Rotational levels of ²⁷Al¹⁴N⁺ up to J = 60

For the ⁴Σ⁻ state of ²⁷Al¹⁴N⁺, with electron spin ignored, let ρ = r/(2.057 Å) > 0 be the scaled bond length and z = 1 − 1/ρ. At rotational quantum number J, in cm⁻¹,

H_J = 0.4322(−d²/dρ² + J(J + 1)/ρ²) + V, V = 64700z² − 230000z³ + 125000z⁴ + 77000z⁵ + 3300000z⁶.

The constant B = 0.4322 belongs to the reduced mass 9.2187 u. V was fitted to B3LYP/def2-TZVPP energies from 1.89 to 2.41 Å (rms error 0.3 cm⁻¹ about its unrounded minimum) and made to keep a single well outside that range; the rounded numbers define H_J.

Bound the lowest eigenvalue E(J) for J ≤ 60, and the rotational constant B₀ = 0.4322⟨1/ρ²⟩ of the J = 0 state. All claims are about this model, not about experiment.

Bounds, including the coefficients of linear ones, the range of B₀'s percentage change and any figure marked "at least", are rounded outwards (lower ones down, upper ones up). Gaps and percentages come from the printed numbers.

By Sturm's theorem V ≥ 29230(z − 0.00255)² − 0.35 for all z < 1. The right side is Kratzer's potential, 29230/ρ² − 58310.93/ρ + 29080.77. Its 1/ρ² term joins the centrifugal one, leaving a Coulomb problem at any J. With g = 29230/0.4322 = 67630.7265 and n = ½ + √(g + (J + ½)²),

E(J) ≥ 29230·0.99745²·(1 − g/n²) − 0.35.

At J = 0, n = 260.559563 and E ≥ 111.2; at J = 60, n = 267.503701 and E ≥ 1595.7. The curve 28500z², also under V and with its own g = 65941.6937, gives a lower bound β on the next level when n is raised by 1.

Trial functions ρ^p exp(−bρ) have rational moments. For J = 0 take p = 378.7 and b = 375, so that (757.4 − k)⟨zᵏ⁺¹⟩ = (7.4 − 2k)⟨zᵏ⟩ + k⟨zᵏ⁻¹⟩ and ⟨z⟩ = 0.00977, ⟨z²⟩ = 0.001392, ⟨z³⟩ = 3.21×10⁻⁵, ⟨z⁴⟩ = 5.59×10⁻⁶, ⟨z⁵⟩ = 1.66×10⁻⁷ and ⟨z⁶⟩ = 3.66×10⁻⁸. The kinetic energy is 0.4322·375²/756.4 = 80.35 and ⟨V⟩ = 90.05 − 7.39 + 0.70 + 0.01 + 0.12. The sum ε, rounded up below, is an upper bound, and with the variance σ² Temple's lower bound is ε − σ²/(β − ε).

J | Kratzer's bound | p | b | ε | σ² | β | Temple's bound
0 | 111.2 | 378.7 | 375 | 163.9 | 705 | 330.1 | 159.6
15 | 213.5 | 374.3 | 370 | 265.6 | 719 | 431.7 | 261.1
30 | 503.4 | 366.1 | 360 | 555.8 | 715 | 719.6 | 551.4
45 | 969.9 | 348.05 | 339 | 1028.5 | 738 | 1182.6 | 1023.6
60 | 1595.7 | 320 | 307 | 1671.8 | 767 | 1803.2 | 1665.9

At J = 60 the gap between the bounds, relative to the rotational energy 1508, is 5.0% with Kratzer's curve (200 ms) and 0.39% with Temple's (90 ms, given β). Mixing in the powers ρ^(p−2) to ρ^(p+2) gives [1670.73, 1670.85], or 0.0080% (10 ms, given β, p and b), and with ρ^(p−4) to ρ^(p+4) the gap is 3.3×10⁻⁵% (7 ms). Those nine functions give 163.13282 ≤ E(0) ≤ 163.13337, 264.79171 ≤ E(15) ≤ 264.79224, 555.02101 ≤ E(30) ≤ 555.02160, 1027.57732 ≤ E(45) ≤ 1027.57792 and 1670.83313 ≤ E(60) ≤ 1670.83363.

H_J is linear in λ = J(J + 1), so E is a minimum of linear functions and concave in λ. It lies above the chord from λ = 0 to 3660, and below the line given by the J = 0 trial function, whose ⟨1/ρ²⟩ is 750²/(757.4·756.4). For all 61 values of J at once,

163.132 + 0.411939λ ≤ E(J) ≤ 163.9 + 0.424357λ.

At J = 30 (λ = 930) this reads 546.23527 ≤ E ≤ 558.55201. The chord loses 8.8 there, against 52 for Kratzer's curve.

B₀ is the slope at λ = 0, so it lies between the slopes of the chords on either side. The operator is just as well defined for the unphysical λ = ±¼. Thirteen functions give E ≥ 163.0272502 at λ = −¼, E ≤ 163.1333343 at 0 and E ≥ 163.2394135 at ¼, so 0.424316 ≤ B₀ ≤ 0.424337. Zero-point motion thus changes the rotational constant of ²⁷Al¹⁴N⁺ by −1.825% to −1.819%. Dunham's first-order estimate, with ω = 2√(0.4322·64700) and a₁ = −230000/64700 − 2, is B + 3B²(1 + a₁)/ω = 0.424568, too high by at least 0.00023.

Concavity also makes the rigid rotor E(0) + B₀λ an upper bound. Its certified excess, beside the usual centrifugal estimate (0.4322²/64700)λ², is:

J | excess | estimate
15 | [0.1764, 0.1826] | 0.1663
30 | [2.725, 2.746] | 2.497
45 | [13.889, 13.934] | 12.37
60 | [45.295, 45.374] | 38.67

At J = 60 the estimate is too low by at least 6.6.

Gaps and ratios use the printed bounds unless stated. Intermediate decimals and uncertified values are each rounded from full precision.